Four bosons in a triple well, in one dimension

Four bosons (ħ = m = 1) move in the continuum on the whole line, in the potential v(x) = −6 exp(−(x + 2.5)²) − 6.5 exp(−x²) − 6 exp(−(x − 2.5)²). They have the Rydberg-dressed repulsion w(r) = 2/[1 + r⁶]. E is the lowest level, and E′ the second level.

Bounds, including those on v and orbital energies, are rounded outwards (lower ones down, upper ones up). Gaps come from the printed numbers.

Cutting the line at ±6 with Neumann conditions can only lower E, and v ≥ −0.001 outside. With one, two, three or four particles out there, their repulsion dropped and the rest bounded as below, the energy is at least −13.964 − 0.001 = −13.965, −9.504 − 2 × 0.001 = −9.506, −5.013 − 3 × 0.001 = −5.016 or −4 × 0.001 = −0.004. So a lower bound for |x| < 6 holds on the whole line, up to −13.965.

Inside the cuts, orbitals 1 to 5 have energies of at least −5.013, −4.532, −4.507, −2.706, −2.086. Dropping w gives E ≥ −4 × 5.013 = −20.052.

A preliminary trial state gives E ≤ −17.23. Bazley's inequality w ≥ P[P(w + c)⁻¹P]⁻¹P − c holds for any projection P and shift c > 0. If P keeps the orbital products with energy under the cutoff −17.23 + 6c, all others stay at or above −17.23, and a finite matrix gives the bound. Projected singly, the pairs in the orbitals (1,1,1,1), even or odd under exchange, would trade means for harmonic means:
pair | number | ⟨w⟩ | 1/⟨1/(w + 0.15)⟩ − 0.15
(1,1) even | 6 | 1.627 | 0.900
First order is about −20.052 + 6 × 1.627 ≈ −10.290. The cutoff −16.33 keeps 25 states and gives −17.664. The best trial state's main configurations in the first eight orbitals have these uncertified weights.
orbitals | energy | in that matrix's lowest state | in the best trial state
(1,1,3,3) | −2 × 5.013 − 2 × 4.507 = −19.040 | 0.4229 | 0.4389
(1,1,2,2) | −2 × 5.013 − 2 × 4.532 = −19.090 | 0.4513 | 0.4246
(1,1,1,3) | −3 × 5.013 − 4.507 = −19.546 | 0.1096 | 0.1036
(1,1,2,4) | −2 × 5.013 − 4.532 − 2.706 = −17.264 | 0.0044 | 0.0074
(1,1,1,1) | −4 × 5.013 = −20.052 | 0.0046 | 0.0041
(3,3,3,3) | −4 × 4.507 = −18.028 | 0.0004 | 0.0022
(1,1,3,5) | −2 × 5.013 − 4.507 − 2.086 = −16.619 | 0.0002 | 0.0020
all others | – | 0.0066 | 0.0172

Rayleigh–Ritz with walls at ±6 gives upper bounds, and gaps are relative to w's effect, 2.82.
c | cutoff | Neumann states | lower | upper | gap | time
0.15 | −16.33 | 25 | −17.67 | −17.18 | 17% | 60 ms
0.5 | −14.23 | 68 | −17.34 | −17.21 | 4.6% | 70 ms
1 | −11.23 | 205 | −17.258 | −17.235 | 0.82% | 0.10 s
2 | −5.23 | 978 | −17.2464 | −17.2367 | 0.34% | 0.66 s
So −17.2464 ≤ E ≤ −17.2367. Removing particles in turn leaves three particles in [−13.96243, −13.96187], costing 3.27427 to 3.28453, then two particles in [−9.50325, −9.50324], costing 4.45862 to 4.45919, then one particle in [−5.01231, −5.01230], costing 4.49093 to 4.49095.

The same method encloses the other states.
state | bound without w (inside the cuts) | main orbitals and weight | lower | upper | minus E
second level | −19.571 | (1,2,2,2), 71% | −16.7621 | −16.7531 | [0.4746, 0.4933]
third level | −19.546 | (1,3,3,3), 61% | −16.6579 | −16.6500 | [0.5788, 0.5964]

Other repulsions give:
w | E | E′ − E
0.2/[1 + r⁶] | [−19.21547, −19.21514] | [0.16142, 0.16202]
0.5/[1 + r⁶] | [−18.6754, −18.6740] | [0.3264, 0.3299]
1/[1 + r⁶] | [−18.1666, −18.1625] | [0.4867, 0.4947]
3/[1 + r⁶] | [−16.394, −16.365] | [0.448, 0.503]